Gap of a frustration-free condensate with 3 modes

N bosons with annihilators a, b, c have the Hamiltonian H/N, where H = B₁†B₁ + B₂†B₂ + B₃†B₃ + B₄†B₄ + B₅†B₅ + B₆†B₆ and
B₁ = a² − ab
B₂ = a² − c²
B₃ = ac − b²
B₄ = ac − bc
B₅ = ac − c²
B₆ = bc − c²
Bound the least nonzero level Δ as N → ∞.

All bounds are rounded outwards (lower ones down, upper ones up). The percentage width comes from the printed bounds.

H is a sum of positive terms hᵢⱼ, one for each pair of particles. On monomials in the creation operators it acts by differentiation, and is an integer matrix. Two particles: H = [[4,−1,0,0,0,−2], [−2,1,0,0,0,0], [0,0,3,−2,−1,−2], [0,0,−1,2,0,0], [0,0,−1,0,2,−2], [−2,0,−1,0,−1,6]] on a²,ab,ac,b²,bc,c². So a pair term has norm at most 7.804.

Upper bounds. A condensate φ on which every B vanishes has zero energy. Move one boson to an eigenvector of the weighted sum of ∇B∇Bᵀ/|φ|². That state is an eigenstate of H/N up to an error of order 1/√N, so each nonzero eigenvalue x is at least Δ. For example, by amplitudes a:b:c,
1:1:1 has [[8,−4,−4], [−4,7,−3], [−4,−3,7]]/3, x(3x − 10)(x − 4) = 0, so Δ ≤ 10/3.

Lower bounds. H² sums products of pair terms that coincide (≥ 0), share one particle (T) or are disjoint (R ≥ 0). If T + tR ≥ κH for n particles and some fixed t, averaging over the n-subsets of N particles gives T + tR(n − 3)/(N − 3) ≥ κH(N − 2)/(n − 2). For large N the left side is at most H², so Δ ≥ κ/(n − 2). For n = 3, κ is the least generalized eigenvalue away from the zero mode. On the class of connected states on which H acts:
a³,a²b,a²c,ab²,abc,ac²,b³,b²c,bc²,c³: H = [[12,−2,0,0,0,−2,0,0,0,0], [−6,6,0,−2,0,0,0,0,−2,0], [0,0,10,−2,−2,−2,0,0,0,−6], [0,−2,−2,4,0,0,0,0,0,0], [0,0,−4,0,6,−2,−6,−2,−2,0], [−6,0,−2,0,−1,12,0,−2,−2,−6], [0,0,0,0,−1,0,6,0,0,0], [0,0,0,0,−1,−2,0,6,−2,0], [0,−2,0,0,−1,−2,0,−2,10,−6], [0,0,−2,0,0,−2,0,0,−2,18]], T = [[102,−26,0,4,0,−28,0,4,8,12], [−78,28,4,−10,0,12,0,0,−12,12], [0,4,78,−18,−22,−16,12,8,16,−96], [12,−10,−18,12,3,2,0,0,0,12], [0,0,−44,6,32,−6,−42,−10,−8,36], [−84,12,−16,2,−3,110,6,−20,−20,−108], [0,0,4,0,−7,2,24,0,0,0], [12,0,8,0,−5,−20,0,26,−14,18], [24,−12,16,0,−4,−20,0,−14,68,−114], [12,4,−32,4,6,−36,0,6,−38,228]], κ = 0.4381
So Δ ≥ 0.438.

Lower bounds on Δ as n grows. Knabe's version uses only the n-particle gap ε and the pair term's norm, and the other columns are κ/(n − 2):
n | largest matrix | gap ε of H ≥ | Knabe (ε − 7.804)/(n − 2) | t = 0 | t = 1 | t = 100 | seconds
3 | 10 | 2.58 | none | 0.438 | 0.438 | 0.438 | 0.02
4 | 15 | 5.767 | none | 0.897 | 1.34 | 3.298 | 0.03
5 | 21 | 9.578 | 0.591 | 1.14 | 1.88 | 3.319 | 0.03
7 | 36 | 17.5 | 1.9392 | 1.42 | 2.49 | 3.3273 | 0.03
10 | 66 | 28.24 | 2.5545 | 1.61 | 2.87 | 3.3300 | 0.04
15 | 136 | 45.25 | 2.88 | 1.76 | 3.09 | 3.3314 | 0.1
25 | 351 | 78.78 | 3.08 | 1.87 | 3.21 | 3.3323 | 0.6

So 3.3323 ≤ Δ ≤ 10/3, a width of 0.031% of the upper bound. A worst state (uncertified) at n = 25, t = 100 has mean composition 32:34:34%, against 33:33:33% (100% in all before rounding) for the best condensate above.